The lowest energy per electron in the attractive Hubbard model on the square-octagon lattice

Spin-½ electrons move on an infinite two-dimensional lattice with sites A, B, C and D in each cell. Each cell's bonds, with the far end's cell offset in brackets, are of two types:
  α (in squares): A–B, A–D, B–C, C–D
  β (between squares): A–C(1,0), B–D(0,1)
Each site has three bonds.

  H = −Σ_bonds t T_ij + Σ_sites U d_i,

with T_ij = Σ_σ (c†_iσ c_jσ + h.c.), n_i = n_i↑ + n_i↓ and d_i = n_i↑ n_i↓. Here t = 1 and U = −1. What is the least x = x_c for which H + xN ≥ 0 at every electron number N? Then −x_c is the infimum of the energy per electron.

Bounds are rounded outwards (lower ones down, upper ones up), and Lanczos's values of Δ up; a tiny safety margin can shift even round values. Percentages come from the printed bounds.

A lower bound on x_c. A pair of energy Δ shows that x_c ≥ −Δ/2. At wave vector k the one-electron levels solve ε⁴ − 6ε² + (4 cos k₁ + 4 cos k₂)ε + 1 − 2 cos(k₁ + k₂) − 2 cos(k₁ − k₂) = 0. Apply c†_A↑ c†_A↓ + c†_B↑ c†_B↓ + c†_C↑ c†_C↓ + c†_D↑ c†_D↓, summed over the cells R with phase exp(ik·R) at k = (0, 0), to the empty lattice. Lanczos's recursion from this state has the diagonal elements −1, 0, 0, 0, 0 and squared couplings 12, 32/3, 22/3, 102/11. Two vectors give Δ = −0.5 − √(0.25 + 12) ≤ −4.0000, and further ones −5.0617, −5.3861 and −5.5507.
A larger basis has every configuration, up to translation, that H reaches in a few steps from a pair within one site. With 112 of them, the lowest Δ is about −5.589 at k = (0, 0), −5.466 at (0, π/2), −5.256 at (0, π), −5.476 at (π/3, π/3), −5.156 at (2π/3, 2π/3), −5.113 at (π, π/2) and −4.799 at (π, π). At k = (0, 0) the proved bounds are:
steps | configurations | x_c is at least
1 | 16 | 2.0000
2 | 36 | 2.5381
3 | 68 | 2.6974
4 | 112 | 2.7945
6 | 228 | 2.8995
9 | 484 | 2.9518
12 | 836 | 2.9721
One electron at k = (0, 0) has energy at most −3.0000, so x_c ≥ 3, which is better.

An upper bound. Spread the terms of one cell of H + xN over equivalent places in a cluster operator h, or in several (I, II, …). The whole is then a positive sum of symmetric copies of these, so if the empty state is lowest in each, it is an exact ground state. The table has the least x for which this was proved, with each type of term's total shared equally and with the shares optimized. In equal sharing, each of several clusters counts once for every symmetric copy that it has per cell. All sites are equivalent. Sites are named by position, so B10 is site B of cell (1,0).
row | sites | bonds | equal weights | optimized | excess over 3 | seconds
(a) | A00 B00; A00 C10 | 1α; 1β | 3.261 | 3.261 | 8.7% | <0.1
(b) | A00 B00 D01 | 1α 1β | 3.577 | 3.180 | 6.0% | <0.1
(c) | A00 B00 C00 D01 | 2α 1β | 3.644 | 3.138 | 4.6% | <0.1
(d) | A00 B00 C00 D00 D01 | 4α 1β | 3.424 | 3.113 | 3.8% | 0.1
(e) | A00 B00 C00 D00 D01 C10 | 4α 2β | 3.491 | 3.096 | 3.2% | 0.2
(f) | A00 B00 C00 D00 A01 C01 D01 | 6α 1β | 4.395 | 3.084 | 2.8% | 0.9
(g) | A01 B10 A11 B11 C11 D11 D12 | 4α 3β | 3.897 | 3.083 | 2.8% | 0.8
(h) | A00 B00 C00 D00 A01 B01 C01 D01 | 8α 1β | 4.701 | 3.075 | 2.5% | 3
(i) | A01 B10 A11 B11 C11 D11 D12 C21 | 4α 4β | 4.359 | 3.074 | 2.5% | 3

Row (a), with sites numbered from 1 as listed, has bonds α 12 in I and β 12 in II. At x = 3.27, take
  h on I = −4 T_12 − 2.667(d_1 + d_2)/2 + 8.72(n_1 + n_2)/2.
  h on II = −2 T_12 − 1.333(d_1 + d_2)/2 + 4.36(n_1 + n_2)/2.
With 1, 2, … electrons the lowest levels are all positive: about 0.36, 0.03, 7.75, 14.77 on I; 0.18, 0.01, 3.87, 7.39 on II. So x_c ≤ 3.27. The table's 3.261 has a separate certificate, not shown, with less rounded coefficients.

Row (b) has bonds α 12, β 23. At x = 3.18, take
  h = −4 T_12 − 2 T_23 − 1.333 d_1 − 2.718 d_2 + 0.051 d_3 + 4.24 n_1 + 6.718 n_2 + 1.762 n_3.
The levels are all positive: about 0.20, 0.001, 2.31, 4.49, 13.56, 21.44. So x_c ≤ 3.18.

Row (c) has bonds α 12 23, β 24. At x = 3.14, take
  h = −4(T_12 + T_23)/2 − 2 T_24 − 0.967(d_1 + d_3)/2 − 2.55 d_2 − 0.483 d_4 + 4.005(n_1 + n_3)/2 + 6.552 n_2 + 2.003 n_4.
The levels are all positive: about 0.13, 0.005, 1.88, 3.45, 5.33, 6.89, 14.68, 21.12. So x_c ≤ 3.14. The table's 3.138 has a separate certificate.

Row (e) has bonds α 12 14 23 34, β 16 25. At x = 3.1, take
  h = −1.904 T_12 − 1.806(T_14 + T_23)/2 − 0.29 T_34 − 2(T_16 + T_25)/2 − 2.878(d_1 + d_2)/2 − 0.692(d_3 + d_4)/2 − 0.43(d_5 + d_6)/2 + 8.032(n_1 + n_2)/2 + 2.402(n_3 + n_4)/2 + 1.966(n_5 + n_6)/2.
The levels are all positive: about 0.06, 0.006, 0.69, 1.29, 2.14, 2.91, 4.13, 5.20, 7.91, 10.28, 15.86, 20.80. So x_c ≤ 3.1. The table's 3.096 has a separate certificate.

Row (i) is best, and equal weights reach only 3.261. Result: 3 ≤ x_c ≤ 3.074. So no larger complex can lie more than 0.074 per electron below the best of the trial states. The upper bound comes from row (i), by a separate certificate that is not shown.